Tsirelson's bound for a Bell operator with 4 + 3 observables

Hermitian operators Aᵢ on one system and Bⱼ on another all square to 1. Let E₀ be the least mean of H over all such operators and all states. Does the bound for numbers ±1 still hold?
  (a) H = A₁(B₁ + 2B₂ + 2B₃) + A₂(B₁ + 2B₂ + 2B₃) + A₃(B₁ − 2B₂ + B₃) + A₄(B₁ − 2B₂ − B₃)
  (b) H = A₁(B₁ + B₂ + 2B₃) + A₂(2B₁ + B₂ − 2B₃) + A₃(B₁ − 2B₂ + B₃) + A₄(2B₁ + B₂ − B₃)
  (c) H = A₁(B₁ + B₂ + B₃) + A₂(B₁ − B₂ − 2B₃) + A₃(B₁ + 2B₂ + B₃) + A₄(B₁ + B₂ − B₃)

Bounds are rounded outwards (lower ones down, upper ones up). Percentages come from the rounded numbers as printed.

(a) Write H = Σ AᵢCᵢ. With numbers ±1, the best A's give −Σ|Cᵢ|, and B₁ = 1 loses nothing. The signs of the B's give Σ|Cᵢ| = 12 for +++, 4 for ++−, 8 for +−+, 12 for +−−. So classically H ≥ −12.

For operators, with braces for anticommutators,
  C₁² = 9 + 2{B₁, B₂} + 2{B₁, B₃} + 4{B₂, B₃}
  C₂² = 9 + 2{B₁, B₂} + 2{B₁, B₃} + 4{B₂, B₃}
  C₃² = 6 − 2{B₁, B₂} + {B₁, B₃} − 2{B₂, B₃}
  C₄² = 6 − 2{B₁, B₂} − {B₁, B₃} + 2{B₂, B₃}
Weights are chosen roughly in proportion to 1/√⟨Cᵢ²⟩ at a numerical minimum of ⟨H⟩. The anticommutators cancel or fit into squares: W = 2C₁² + 2C₂² + 5C₃² + 3C₄² = 84 − 8{B₁, B₂} + 10{B₁, B₃} + 12{B₂, B₃} = 116 − [(2/5)(4B₁ + 5B₂ − 6B₃)² + (1/15)(3B₁ − 2B₃)² + (1/3)B₃²] ≤ 116. As ⟨AᵢCᵢ⟩² ≤ ⟨Cᵢ²⟩, Cauchy–Schwarz gives ⟨H⟩² ≤ (1/2 + 1/2 + 1/5 + 1/3)·116 = 2668/15, and E₀ ≥ −13.3367.

In a singlet, spin components along unit vectors a and b have the mean product −a·b, so an Aᵢ along Cᵢ gives minus its length. With Pauli matrices Z and X, take B₁ = Z, B₂ = X, B₃ = (3/5)Z + (4/5)X. Then
  C₁ = (11/5)Z + (18/5)X, of length √445/5
  C₂ = (11/5)Z + (18/5)X, of length √445/5
  C₃ = (8/5)Z − (6/5)X, of length 2
  C₄ = (2/5)Z − (14/5)X, of length 2√2
and ⟨H⟩ ≤ −13.2664, which breaks the classical bound.

Hence −13.3367 ≤ E₀ ≤ −13.2664, a gap of 5.6% of the trial state's violation of the classical bound (13.2664 − 12 = 1.2664).

(b) The signs of the B's give Σ|Cᵢ| = 7 for +++, 11 for ++−, 7 for +−+, 9 for +−−. So classically H ≥ −11.

For operators,
  C₁² = 6 + {B₁, B₂} + 2{B₁, B₃} + 2{B₂, B₃}
  C₂² = 9 + 2{B₁, B₂} − 4{B₁, B₃} − 2{B₂, B₃}
  C₃² = 6 − 2{B₁, B₂} + {B₁, B₃} − 2{B₂, B₃}
  C₄² = 6 + 2{B₁, B₂} − 2{B₁, B₃} − {B₂, B₃}
Then W = 5C₁² + 2C₂² + 4C₃² + 2C₄² = 84 + 5{B₁, B₂} + 2{B₁, B₃} − 4{B₂, B₃} = 98 − [2(−B₁ + 2B₂ + B₃)² + (B₁ − B₂)²] ≤ 98. So ⟨H⟩² ≤ (1/5 + 1/2 + 1/4 + 1/2)·98 = 1421/10, and E₀ ≥ −11.9206.

Take B₁ = Z, B₂ = (12/13)Z + (5/13)X, B₃ = −(3/5)Z − (4/5)X. Then
  C₁ = (47/65)Z − (79/65)X, of length √2
  C₂ = (268/65)Z + (129/65)X, of length √88465/65
  C₃ = −(94/65)Z − (102/65)X, of length 2√4810/65
  C₄ = (229/65)Z + (77/65)X, of length √58370/65
and ⟨H⟩ ≤ −11.8409, which breaks the classical bound.

Hence −11.9206 ≤ E₀ ≤ −11.8409, a gap of 9.5% of the trial state's violation of the classical bound (11.8409 − 11 = 0.8409).

(c) The signs of the B's give Σ|Cᵢ| = 10 for +++, 8 for ++−, 2 for +−+, 8 for +−−. So classically H ≥ −10.

For operators,
  C₁² = 3 + {B₁, B₂} + {B₁, B₃} + {B₂, B₃}
  C₂² = 6 − {B₁, B₂} − 2{B₁, B₃} + 2{B₂, B₃}
  C₃² = 6 + 2{B₁, B₂} + {B₁, B₃} + 2{B₂, B₃}
  C₄² = 3 + {B₁, B₂} − {B₁, B₃} − {B₂, B₃}
Then W = 4C₁² + 4C₂² + 3C₃² + 6C₄² = 72 + 12{B₁, B₂} − 7{B₁, B₃} + 12{B₂, B₃} = 107 − [(1/7)(7B₁ − 12B₂ + 7B₃)² + (3/7)B₂²] ≤ 107. So ⟨H⟩² ≤ (1/4 + 1/4 + 1/3 + 1/6)·107 = 107, and E₀ ≥ −√107 ≥ −10.3441.

Take B₁ = Z, B₂ = (4/5)Z + (3/5)X, B₃ = X. Then
  C₁ = (9/5)Z + (8/5)X, of length √145/5
  C₂ = (1/5)Z − (13/5)X, of length √170/5
  C₃ = (13/5)Z + (11/5)X, of length √290/5
  C₄ = (9/5)Z − (2/5)X, of length √85/5
and ⟨H⟩ ≤ −10.2657, which breaks the classical bound.

Hence −10.3441 ≤ E₀ ≤ −10.2657, a gap of 30% of the trial state's violation of the classical bound (10.2657 − 10 = 0.2657).